Three to six bosons with a Coulomb-plus-linear potential in two dimensions: energy bounds

N bosons move in the two-dimensional continuum at zero total momentum, with H = Σpᵢ²/2m + Σv(rᵢⱼ) and
v(r) = r − 0.5/r.
Units are ħ = m = 1. Bound the ground-state energy E for N = 3 to 6.

Bounds are rounded outwards (lower ones down, upper ones up), with pair levels rounded down, and ⟨h⟩ and its terms up. Percentages come from the printed numbers, and those after ≤ are rounded up.

Pair bounds. E is at least the number of pairs times the lowest level of h = −a∇² + v. Dropping each pair's overall motion gives a = 1/(N − 1); the Hall–Post identity Σ(pᵢ − pⱼ)² = NΣpᵢ² − (Σpᵢ)² drops nothing and gives a = 2/N. From above, exp(−Σrᵢⱼ²/2Ns) gives each pair ⟨h⟩ = a/2s + √(π/2) √s − 0.5 √(π/2)/√s. Percentages are gaps to the best upper bound, relative to the last trial state's ⟨T⟩, which is in the table of moments.

N = 3. With a = 0.5, E ≥ 3 × 0.2542 = 0.7626 (33%); with a ≈ 0.6667, E ≥ 3 × 0.5406 = 1.6218 (2.9%, 0.02 s). At s = 0.372, E ≤ 3 × (0.8961 − 0.2630) = 1.8993; a function of Σrᵢⱼ² reaches 1.7618.

N = 4. With a ≈ 0.3333, E ≥ 6 × (−0.192) = −1.152 (51%); with a = 0.5, E ≥ 6 × 0.254 = 1.524 (5.4%, <0.01 s). At s = 0.269, E ≤ 6 × (0.9294 − 0.5582) = 2.2272; a function of Σrᵢⱼ² reaches 1.9986.

N = 5. With a = 0.25, E ≥ 10 × (−0.557) = −5.570 (63%); with a = 0.4, E ≥ 10 × 0.017 = 0.170 (7.5%, 0.02 s). At s = 0.205, E ≤ 10 × (0.9757 − 0.8165) = 1.5920; a function of Σrᵢⱼ² reaches 1.2484.

N = 6. With a = 0.2, E ≥ 15 × (−0.89) = −13.35 (73%); with a ≈ 0.3333, E ≥ 15 × (−0.20) = −3.00 (10%, 0.01 s). At s = 0.162, E ≤ 15 × (1.029 − 1.052) = −0.345; a function of Σrᵢⱼ² reaches −0.833.

Upper bounds from sums of K Gaussians exp(−Σcᵢⱼrᵢⱼ²), symmetrized as needed:
system | K | E ≤ | gap to the best lower bound | time
N = 3 | 1 | 1.900 | 9.8% | 0.02 s
N = 3 | 4 | 1.708 | 3.0% | 0.1 s
N = 3 | 12 | 1.705 | 2.9% | 0.3 s
N = 3 | 32 | 1.705 | 2.9% | 2.2 s
N = 4 | 1 | 2.227 | 12% | 0.01 s
N = 4 | 4 | 1.847 | 5.5% | 0.3 s
N = 4 | 10 | 1.841 | 5.4% | 1.3 s
N = 4 | 24 | 1.841 | 5.4% | 7.4 s
N = 5 | 1 | 1.60 | 14% | 0.02 s
N = 5 | 2 | 0.99 | 7.9% | 0.7 s
N = 5 | 6 | 0.94 | 7.5% | 4.7 s
N = 5 | 14 | 0.94 | 7.5% | 27 s
N = 6 | 1 | −0.35 | 16% | 0.2 s
N = 6 | 2 | −1.29 | 10% | 6.5 s
N = 6 | 4 | −1.35 | 10% | 27 s
N = 6 | 7 | −1.36 | 10% | 78 s
Temple's inequality is not used, as it needs ⟨H²⟩, which for this potential and these states diverges.

Uncertified moments, in h's lowest level / in the last trial state:
N | ⟨T⟩ | rms r | R: probability of r < R
3 | 2.907 / 2.839 | 0.8856 / 0.8788 | 0.23: 0.098 / 0.089; 0.67: 0.498 / 0.487; 1.6: 0.945 / 0.951
4 | 6.170 / 5.895 | 0.7563 / 0.7462 | 0.19: 0.097 / 0.082; 0.57: 0.503 / 0.484; 1.4: 0.949 / 0.959
5 | 11.02 / 10.32 | 0.6627 / 0.6508 | 0.17: 0.105 / 0.085; 0.49: 0.498 / 0.473; 1.2: 0.942 / 0.955
6 | 17.77 / 16.37 | 0.5907 / 0.5775 | 0.14: 0.094 / 0.073; 0.43: 0.494 / 0.465; 1.1: 0.948 / 0.963
Dividing ⟨h⟩'s excess by h's even-parity gap bounds the chance that a pair is outside that level: (0.56834 − 0.5406)/2.1733 ≤ 1.3% for N = 3, (0.3069 − 0.254)/2.112 ≤ 2.6% for N = 4, (0.0940 − 0.017)/2.094 ≤ 3.7% for N = 5 and (−0.090 + 0.20)/2.11 ≤ 5.3% for N = 6.

Results. For N = 3, 1.6218 ≤ E ≤ 1.705. For N = 4, 1.524 ≤ E ≤ 1.841. For N = 5, 0.170 ≤ E ≤ 0.94. For N = 6, −3.00 ≤ E ≤ −1.36.